Diffusion coefficient of a generalized exclusion process with up to 3 particles a site

Each site of an infinite chain holds 0 to 3 particles. Strings of adjacent sites change at these rates:
10 ⇌ 01: 1 both ways
11 ⇌ 02: 2 forward, 1 back
12 ⇌ 03: 1/2 forward, 1 back
20 ⇌ 11: 1 forward, 2 back
21 ⇌ 12: 2 both ways
22 ⇌ 13: 1/2 forward, 2 back
30 ⇌ 21: 1 forward, 1/2 back
31 ⇌ 22: 2 forward, 1/2 back
32 ⇌ 23: 4 both ways
In equilibrium the sites are independent, and 0, 1, 2, 3 have probabilities 1/5, 1/5, 2/5, 1/5. Particles are conserved, so there is no gap: if nothing else is conserved, hydrodynamics predicts that a wave of small wave number k relaxes at the rate Dk². Bound the Green–Kubo coefficient D.

Bounds are rounded outwards (lower ones down, upper ones up). Percentages come from the printed bounds, and the one after “at least” is rounded down.

The density is 8/5, and the particle number's variance per site is χ = 26/25. By the Varadhan–Spohn formula, Dχ is the infimum of ΣPc(d + δG)². The sum is over the forward moves, of probability P, rate c and particle displacement d, and δG is the change in any weighted count G of local patterns. G = 0 gives Dχ ≤ (1/25) + (1/25)(2) + (2/25)(1/2) + (2/25) + (2/25)(2) + (4/25)(1/2) + (1/25) + (1/25)(2) + (2/25)(4) = 23/25, so D ≤ 23/26.

Upper bounds. Let N count a pattern, with * for any site. Scaling one count optimally removes b²/A, where b = ΣPc·d·δG and A = ΣPc·δG². For G = N(23) − N(32), the flux Pc splits by (d, δG) as (1, −1): 78/625, (1, 0): 61/125, (1, 1): 156/625, (1, 2): 36/625. The distinct gains from a pattern of up to 2 sites that contains no 0, alone or less its mirror image:
G | b | A | D ≤
N(12) | 2/25 | 224/625 | 0.8675
N(13) | −1/25 | 167/625 | 0.8789
N(23) | 3/25 | 189/625 | 0.8389
N(12) − N(21) | 4/25 | 372/625 | 0.8433
N(13) − N(31) | −2/25 | 272/625 | 0.8705
N(23) − N(32) | 6/25 | 378/625 | 0.7931
Together, N(23) − N(32), N(13) − N(31) and N(12) − N(21) have A = [[378,−234,234], [−234,272,−232], [234,−232,372]]/625 and b = (6/25, −2/25, 4/25). The weights −A⁻¹b = (−0.563, −145/298, −65/298) remove b·A⁻¹b, and give D ≤ 0.7586.

Lower bounds. Take other reversible rates a, of either sign, on the same moves, such that forward minus backward rates in a window equal h(window less its last site) − h(window less its first). Then ΣPa·δG = 0 for every G, and Cauchy–Schwarz gives Dχ ≥ (ΣPad)²/Σ(Pa²/c).
With each rule padded to 2 sites, take a = 2 for 10→01, 14 for 11→02, 9 for 12→03, 7 for 20→11, 14 for 21→12, 4 for 22→13, 18 for 30→21, 16 for 31→22, 11 for 32→23. Then h = 2[1] + 7[2] + 18[3], where brackets test a pattern. So Dχ ≥ (148/25)²/(2721/50), and D ≥ 0.6192.

Optimizing over all patterns, or all such rates, within a window:
sites | independent choices of a | D ≥ | D ≤ | seconds
2 | 3 | 0.6192 | 0.7586 | <0.01
3 | 3 | 0.6192 | 0.7399 | 0.08
4 | 24 | 0.7122 | 0.7362 | 1
5 | 78 | 0.7163 | – | 2

So 0.7163 ≤ D ≤ 0.7362, a width of 2.7% of the upper bound. The uncorrelated estimate G = 0 is too high by at least 20%. With the same rates at other densities (a on 4 sites, G on 3):
density | bound from G = 0 | D ≥ | D ≤
120/829 | 0.7512 | 0.7415 | 0.7421
24/43 | 0.6415 | 0.5976 | 0.6000
120/49 | 2.089 | 1.909 | 1.958
2520/901 | 3.290 | 3.253 | 3.262